Gap at charge neutrality of a Dirac cone in an oblique superlattice with plane group p1

In the infinite plane, H = σ·p + U + mσz with p = −i∇ and

U = −0.3 C₁
m = 0.3 − 0.2 C₂ − 0.3 C₃
C₁ = cos x
C₂ = cos y
C₃ = sin(x − y)

The coordinates are the phases of the reciprocal basis vectors b₁ and b₂, the second anticlockwise of the first, and energies are in units of ħ|b₁| times the cone's velocity. Reciprocal vectors G = (h, j) have integer entries, and |G|² = h² + 0.5hj + 2j². Number the bands in order as …, −1, 1, …, continuing from the bare cones. Bound Δ = min E₁(k) − max E₋₁(k). Γ is the point k = 0.

Bounds, including those on ‖W‖ and |k| below, are rounded outwards (lower ones down, upper ones up). Percentages and bounds on Δ come from the printed numbers.

Subdivision bounds the two entries of W = U + mσz: −0.4 ≤ 0.3 − 0.3 C₁ − 0.2 C₂ − 0.3 C₃ ≤ 1 and −1 ≤ −0.3 − 0.3 C₁ + 0.2 C₂ + 0.3 C₃ ≤ 0.4. So ‖W‖ ≤ 1.

H has no lowest level, so a truncated matrix A gives no bound by itself. In the window |E| < 0.71, and for |k| ≤ 0.804, an omitted wave keeps a margin d = |G| − 0.804 − 1 − 0.71. If every d is positive, the omitted block of H − E has an inverse between ±1/d, even while W is being switched on. So by the Schur complement, with N states kept, bands −1 and 1 lie between levels N/2 and N/2 + 1 of A − R and the same levels of A + R, where R = Σ W|p⟩⟨p|W/d over the omitted states. A bound counts only if it falls inside the window. Where a coarse search puts the edges:

states | least d | E₋₁ at (0, 0), in A | certified | E₁ at (0, 0), in A | certified
22 | (√5 − 0.804) − 1.71 ≈ −0.28 | −0.2589 | no bound | 0.2589 | no bound
46 | (√10 − 0.804) − 1.71 ≈ 0.65 | −0.2591 | [−0.2598, −0.2584] | 0.2591 | [0.2584, 0.2598]
86 | (√20 − 0.804) − 1.71 ≈ 1.96 | −0.25922 | [−0.25922, −0.25921] | 0.25922 | [0.25921, 0.25922]

In A, E₋₁ is too high with 22 or 46 states, and E₁ is too low with 22 or 46 states. The zone is a polygon with corners (19/31, −14/31), (12/31, 14/31), (12/31, −17/31), (−12/31, 17/31), (−12/31, −14/31) and (−19/31, 14/31).

k | bare cones | E₋₁ | E₁
(0, 0) | 0, 0 | [−0.260, −0.259] | [0.259, 0.260]
(1/2, 0) | −0.50, 0.50 | [−0.491, −0.490] | [0.490, 0.491]
(0, 1/2) | −0.71, 0.71 | [−0.587, −0.586] | [0.586, 0.587]
(1/2, −1/2) | −0.79, 0.79 | [−0.614, −0.613] | [0.613, 0.614]
(19/31, −14/31) | −0.80, 0.80 | [−0.615, −0.614] | [0.614, 0.615]
(12/31, 14/31) | −0.80, 0.80 | [−0.614, −0.613] | [0.613, 0.614]

A is affine in k. On a triangle, the top Ritz value of A + R in the centre's states up to band −1 is convex, and so greatest at a corner. Six triangles give E₋₁ ≤ −0.071:

corners | top Ritz value there
(0, 0), (−12/31, −14/31), (−19/31, 14/31) | −0.161, −0.374, −0.382
(0, 0), (−12/31, 17/31), (−19/31, 14/31) | −0.113, −0.588, −0.586
(19/31, −14/31), (−12/31, −14/31), (0, 0) | −0.482, −0.478, −0.139
(19/31, −14/31), (−12/31, 17/31), (0, 0) | −0.229, −0.212, −0.244
(19/31, −14/31), (12/31, −17/31), (−12/31, −14/31) | −0.523, −0.599, −0.432
(19/31, −14/31), (12/31, 14/31), (−12/31, 17/31) | −0.071, −0.530, −0.320

For E₁, add to A − R a large multiple of the projector on the centre's states up to band −1. By its rank, the least eigenvalue is still at most the level that bounds E₁. That is concave, and so least at a corner. Six triangles give E₁ ≥ 0.065:

corners | least eigenvalue there
(0, 0), (−12/31, −14/31), (−19/31, 14/31) | 0.160, 0.371, 0.379
(0, 0), (−12/31, 17/31), (−19/31, 14/31) | 0.112, 0.587, 0.585
(19/31, −14/31), (−12/31, −14/31), (0, 0) | 0.480, 0.476, 0.138
(19/31, −14/31), (−12/31, 17/31), (0, 0) | 0.224, 0.207, 0.244
(19/31, −14/31), (12/31, −17/31), (−12/31, −14/31) | 0.522, 0.599, 0.429
(19/31, −14/31), (12/31, 14/31), (−12/31, 17/31) | 0.065, 0.529, 0.316

Conversely, E₋₁ ≥ −0.25922 at Γ and E₁ ≤ 0.25922 there too, so Δ ≤ 0.51844. The slack is the distance to that, as a share of its size. Now bisect the worst cell repeatedly, each half keeping its parent's bound if that is better.

triangles | max E₋₁ ≤ | min E₁ ≥ | Δ ≥ | slack | time
6 + 6 | −0.071 | 0.065 | 0.136 | 74% | 0.1 s
24 + 24 | −0.210 | 0.207 | 0.417 | 20% | 0.8 s
100 + 100 | −0.2586 | 0.2586 | 0.5172 | 0.24% | 3.5 s

So 0.5172 ≤ Δ ≤ 0.51844. Discarding the cells whose bounds rule them out puts the maximum within 0.036 of Γ and the minimum within 0.036 of Γ, up to symmetry.